Ground state of a quantum graph with two independent loops and four Dirichlet ends

The wires are AB, AC, BD, BE, DF, DG, EH, FG, FH, AO, EO, GO, HO of length 1. On each, the Hamiltonian is −d²/dx². At an end marked O, ψ = 0. At the vertices A to H, ψ is continuous and its outgoing slopes add up to zero. Bound the lowest level λ₁.

Bounds are rounded outwards (lower ones down, upper ones up), and the tabulated energies are rounded up. Gaps come from the printed bounds.

The total length is 13, and cutting AC would isolate a part from O, so rearrangement onto an interval with one free end gives λ₁ ≥ π²/676 ≥ 0.0146.

The torsion function w solves −w″ = 1. Its vertex values, named after the vertices, obey Σ(own − neighbour's)/ℓ = Σℓ/2, summed over a vertex's wires, of lengths ℓ:

6A − 2B − 2C = 3
−2A + 6B − 2D − 2E = 3
−2A + 2C = 1
−2B + 6D − 2F − 2G = 3
−2B + 6E − 2H = 3
−2D + 6F − 2G − 2H = 3
−2D − 2F + 6G = 3
−2E − 2F + 6H = 3

So (A, B, C, D, E, F, G, H) = (880, 1132, 1037, 1240, 805, 1160, 957, 812)/314.

wire | ℓ | w, with x from the first end | maximum | ∫w | ∫w²
AB | 1 | 440/157 + 409x/314 − x²/2 | 3.605 at B | 3.2872 | 10.86
AC | 1 | 440/157 + x − x²/2 | 3.303 at C | 3.1359 | 9.86
BD | 1 | 566/157 + 265x/314 − x²/2 | 3.961 at x = 265/314 | 3.8604 | 14.91
BE | 1 | 566/157 − 85x/157 − x²/2 | 3.605 at B | 3.1677 | 10.13
DF | 1 | 620/157 + 77x/314 − x²/2 | 3.979 at x = 77/314 | 3.9050 | 15.26
DG | 1 | 620/157 − 63x/157 − x²/2 | 3.949 at D | 3.5817 | 12.90
EH | 1 | 805/314 + 82x/157 − x²/2 | 2.700 at x = 82/157 | 2.6582 | 7.07
FG | 1 | 580/157 − 23x/157 − x²/2 | 3.694 at F | 3.4544 | 11.97
FH | 1 | 580/157 − 191x/314 − x²/2 | 3.694 at F | 3.2235 | 10.49
AO | 1 | 440/157 − 723x/314 − x²/2 | 2.803 at A | 1.4846 | 2.86
EO | 1 | 805/314 − 324x/157 − x²/2 | 2.564 at E | 1.3652 | 2.41
GO | 1 | 957/314 − 400x/157 − x²/2 | 3.048 at G | 1.6072 | 3.36
HO | 1 | 406/157 − 655x/314 − x²/2 | 2.586 at H | 1.3763 | 2.45

For a positive function, the least value of −w″/w is a lower bound (Barta), so λ₁ ≥ 1/max w ≥ 0.2513. As a trial state, w gives λ₁ ≤ ∫w/∫w² ≈ 36.107/114.53, at most 0.3153.

Grounding one more vertex (ψ = 0 there) gives a lowest level of at most λ₂. The new torsion function peaks at 3.283 for A, 2.312 for B, 3.643 for C, 2.303 for D, 2.991 for E, 37/14 for F, 47/17 for G and 2.911 for H. With D grounded it has A = 420/233, B = 374/233, C = 1073/466, E = 705/466, F = 300/233, G = 433/466, H = 334/233 and peaks at C, so Barta gives λ₂ ≥ 0.434.

With more digits, the energy of w is 36.1072/114.525 ≈ 0.31528, and its variance is 13/114.525 − 0.31528² ≈ 0.01411. Temple's bound is 0.31528 − 0.01411/(0.434 − 0.31528), so λ₁ ≥ 0.1964, no better than Barta's 0.2513. Each further step solves −v″ = w and replaces w by v. The table gives its energy and variance, and Temple's bound both with λ₂ ≥ 0.434 and with λ₂ ≥ 0.763, which an exact count of levels proves.

step | upper | variance | lower, with 0.434 | with 0.763 | smaller gap/upper | time so far
1 | 0.3153 | 0.01411 | 0.1964 | 0.2837 | 10% | <1 ms
2 | 0.312342 | 0.00012 | 0.31135 | 0.31207 | 0.087% | 2 ms
3 | 0.312229 | 7.76×10⁻⁶ | 0.312165 | 0.312211 | 0.0058% | 3 ms
4 | 0.31221785 | 9.2×10⁻⁷ | 0.3122102 | 0.3122158 | 0.00066% | 5 ms